Temple's bound with a proved gap for a 16-site piece of the square lattice in the Hubbard model

The sites, with one orbital each, lie on a square grid:

 1   2   3   4
 5       6   7   8
 9  10  11  12  13
    14  15      16

The 20 nearest-neighbour bonds are 1–2–3–4, 6–7–8, 9–10–11–12–13, 14–15, 1–5, 3–6, 4–7, 5–9, 6–11, 7–12, 8–13, 10–14, 11–15 and 13–16. The Hamiltonian is H = −t Σ hᵢⱼ + U Σ nᵢ↑nᵢ↓, where hᵢⱼ = Σσ (c†ᵢσ cⱼσ + h.c.) hops along a bond. Here t = 1 and U = 4, so energies are in units of t.

With four electrons and total spin 1, this finite lattice model has 7,140 multiplets, with energies E₀ ≤ E₁ ≤ …. We bound E₀ from both sides, using only products of the Hamiltonian with vectors.

Bounds are rounded outwards: lower ones (including Temple's ρ) down, and upper ones (the mean energies) up. Differences and percentages come from the printed numbers.

Temple's inequality says that a state with mean energy m and variance σ² gives E₀ ≥ m − σ²/(ρ − m), provided that m < ρ ≤ E₁. It follows from ⟨(H − E₀)(H − ρ)⟩ ≥ 0. A Ritz value for E₁ is an upper bound, so it can't serve as ρ. But the repulsion is positive, so no level Eⱼ falls as U grows, and at U = 0 all are known. The one-electron levels are ±2.8701, ±2.0986, ±1.8701, ±1.5361, ±0.9121, ±0.6783, ±0.4576 and 0 (twice). Listing their occupations from the lowest up, the free triplets begin:

level | occupations | energy
E₀ | 211 | −9.7089
E₁ | 2101 | −9.3749
E₂ | 2011 | −9.1464
E₃ | 121 | −8.9374
E₄ | 21001 | −8.7509
E₅ | 112 | −8.7089

The free E₁ gives ρ = −9.375, but at U = 4 the best trial state has m = −9.1856177, which is above it. So start from E₃ ≥ −8.938 and raise U in steps, with the start and the steps planned from the numerical low spectrum up to the final U. Eⱼ ≥ x means that at most j levels lie below x, so finding i of them in a window under x leaves at most j − i below the window, there and at all larger U. Residuals verify each value to 10⁻⁴ (0.06 s in all, without the planning).

U | known | eigenvalues found below that | conclusion
1.25 | E₃ ≥ −8.938 | −8.94595 | E₂ ≥ −8.947
2.9 | E₂ ≥ −8.947 | −8.9524 | E₁ ≥ −8.953

So ρ = −8.953 is valid at U = 4, whereas such a chain from E₂ is estimated to end near −9.16. The trial states are Lanczos vectors grown from the free ground triplet, which has Σ⟨nᵢ↑nᵢ↓⟩ = 0.0005 + 0.0025 + 0.0184 + 0.0086 + 2×0.0003 + 0.0249 + 0.0481 + 0.0078 + 0.0012 + 0.0145 + 0.0456 + 0.0294 + 0.0119 + 0.0038 + 0.0058 = 0.2236, and so m ≈ −9.7089 + 4×0.2236. The tridiagonal matrix begins with −8.81, −0.02, −2.41, −2.48, −1.50 on its diagonal and 1.67, 2.65, 3.10, 3.68 beside it. Lehmann's bound is Temple's for the vector of the same Krylov space that makes it highest. Widths are shares of the 0.372 that m gains in all.

Lanczos steps | m ≥ E₀ | σ² | ρ − m | Temple | width | Lehmann | width
0 | −8.814 | 2.78 | −0.139 | no bound | – | no bound | –
1 | −9.119 | 0.227 | 0.166 | −10.49 | 369% | −10.40 | 344%
2 | −9.157 | 0.0596 | 0.204 | −9.45 | 79% | −9.39 | 63%
3 | −9.169 | 0.0307 | 0.216 | −9.32 | 41% | −9.254 | 23%
4 | −9.1753 | 0.0162 | 0.2223 | −9.249 | 20% | −9.213 | 10%
6 | −9.180 | 0.00733 | 0.227 | −9.213 | 8.9% | −9.193 | 3.5%
8 | −9.1834 | 0.00492 | 0.2304 | −9.205 | 5.8% | −9.1883 | 1.3%
10 | −9.1847 | 0.00232 | 0.2317 | −9.195 | 2.8% | −9.1870 | 0.62%
12 | −9.18539 | 0.000773 | 0.23239 | −9.1888 | 0.92% | −9.18625 | 0.23%
15 | −9.185576 | 0.00010 | 0.232576 | −9.18601 | 0.12% | −9.18574 | 0.044%
20 | −9.1856177 | 0.0000131 | 0.2326177 | −9.185675 | 0.015% | −9.185633 | 0.0041%

Taking E₀ ≈ −9.1856177, after three steps the upper bound is off by 0.017 and Temple's by 0.13. The inequality allows the admixed states to sit at ρ, 0.233 above E₀, while their typical excitation energy σ²/(m − E₀) is 0.0307/0.017 ≈ 1.8. The numerical E₁ ≈ −8.865 in place of ρ would narrow Temple's last bracket by a factor of 1.38. Temple's last bound is −9.185675, and Lehmann's best gives −9.185633 ≤ E₀ ≤ −9.1856177. This triplet is nondegenerate, with the next at least 0.2326177 higher.